Three spin-½ fermions in a triple well, in one dimension

Three spin-½ fermions (ħ = m = 1) move in the continuum on the whole line, in the potential v(x) = −4/cosh²(x + 3) − 4/cosh²(x) − 4/cosh²(x − 3). They have the softened dipolar repulsion w(r) = 1/(r² + 1)^(3/2). E is the lowest doublet, and E′ the lowest quartet.

Bounds, including those on v, orbital energies and Onsager's cost, are rounded outwards (lower ones down, upper ones up). Gaps come from the printed numbers.

Cutting the line at ±7 with Neumann conditions can only lower E, and v ≥ −0.006 outside. With one, two or three particles out there, their repulsion dropped and the rest bounded as below, the energy is at least −5.842 − 0.006 = −5.848, −2.981 − 2 × 0.006 = −2.993 or −3 × 0.006 = −0.018. So a lower bound for |x| < 7 holds on the whole line, up to −5.848.

Inside the cuts, orbitals 1 to 5 have energies of at least −2.981, −2.887, −2.851, −1.424, −1.093. Dropping w gives E ≥ −2 × 2.981 − 2.887 = −8.849.

Onsager: w is positive definite, so the three particles with countercharges 0.7, 0.8 and 0.7 at −3, 0 and 3 have energy ≥ 0, self-terms included. In place of their repulsion, v gains 0.7w(|x + 3|) + 0.8w(|x|) + 0.7w(|x − 3|), at a cost of ½(3 + 0.7² + 0.8² + 0.7²)w(0) + 1.12w(3) + 0.49w(6) ≤ 2.348. The new levels inside the cuts give E ≥ −2 × 2.371 − 2.316 − 2.348 = −9.406, worse than dropping w.

A preliminary trial state gives E ≤ −8.63. Bazley's inequality w ≥ P[P(w + c)⁻¹P]⁻¹P − c holds for any projection P and shift c > 0. If P keeps the orbital products with energy under the cutoff −8.63 + 3c, all others stay at or above −8.63, and a finite matrix gives the bound. Projected singly, the pairs in the orbitals (1,1,2), even or odd under exchange, would trade means for harmonic means:
pair | number | ⟨w⟩ | 1/⟨1/(w + 0.5)⟩ − 0.5
(1,1) even | 1 | 0.411 | 0.274
(1,2) odd | 1.5 | 0.118 − 0.081 ≈ 0.037 | 0.033
(1,2) even | 0.5 | 0.118 + 0.081 ≈ 0.199 | 0.122
First order is about −8.849 + 0.411 + 1.5 × 0.037 + 0.5 × 0.199 ≈ −8.283. The cutoff −7.13 keeps 16 doublets and gives −8.637. The best trial state's main configurations in the first eight orbitals have these uncertified weights.
orbitals | energy | in that matrix's lowest state | in the best trial state
(1,2,3) | −2.981 − 2.887 − 2.851 = −8.719 | 0.4173 | 0.4201
(1,1,2) | −2 × 2.981 − 2.887 = −8.849 | 0.4221 | 0.4131
(2,3,3) | −2.887 − 2 × 2.851 = −8.589 | 0.1601 | 0.1655
(1,3,4) | −2.981 − 2.851 − 1.424 = −7.256 | 0.0003 | 0.0003
(1,1,4) | −2 × 2.981 − 1.424 = −7.386 | 0.0002 | 0.0003
(1,2,5) | −2.981 − 2.887 − 1.093 = −6.961 | left out | 0.0003
all others | – | under 0.0005 | 0.0004

Rayleigh–Ritz with walls at ±7 gives upper bounds, and gaps are relative to w's effect, 0.216.
c | cutoff | Neumann states | lower | upper | gap | time
0.5 | −7.13 | 16 | −8.6369 | −8.6312 | 2.6% | 30 ms
1 | −5.63 | 57 | −8.6342 | −8.6328 | 0.65% | 40 ms
2 | −2.63 | 258 | −8.63335 | −8.63323 | 0.056% | 70 ms
3 | 0.37 | 666 | −8.633285 | −8.633253 | 0.015% | 0.23 s
With fewer states, Neumann cuts at ±4 give −8.999 inside and −7.821 outside, and walls there give −8.291. Neumann cuts at ±5 give −8.640 inside and −6.130 outside, and walls there give −8.627. Altogether −8.633285 ≤ E ≤ −8.633253.

The same method encloses the other state.
state | bound without w (inside the cuts) | main orbitals and weight | lower | upper | minus E
lowest quartet | −8.719 | (1,2,3), over 99% | −8.6179036 | −8.6178999 | [0.0153494, 0.0153851]

Other repulsions give:
w | E | E′ − E
0.1/(r² + 1)^(3/2) | [−8.79772, −8.79770] | [0.09052, 0.09055]
0.25/(r² + 1)^(3/2) | [−8.74671, −8.74667] | [0.05459, 0.05465]
0.5/(r² + 1)^(3/2) | [−8.69762, −8.69757] | [0.03045, 0.03052]
1.5/(r² + 1)^(3/2) | [−8.57931, −8.57928] | [0.00968, 0.00976]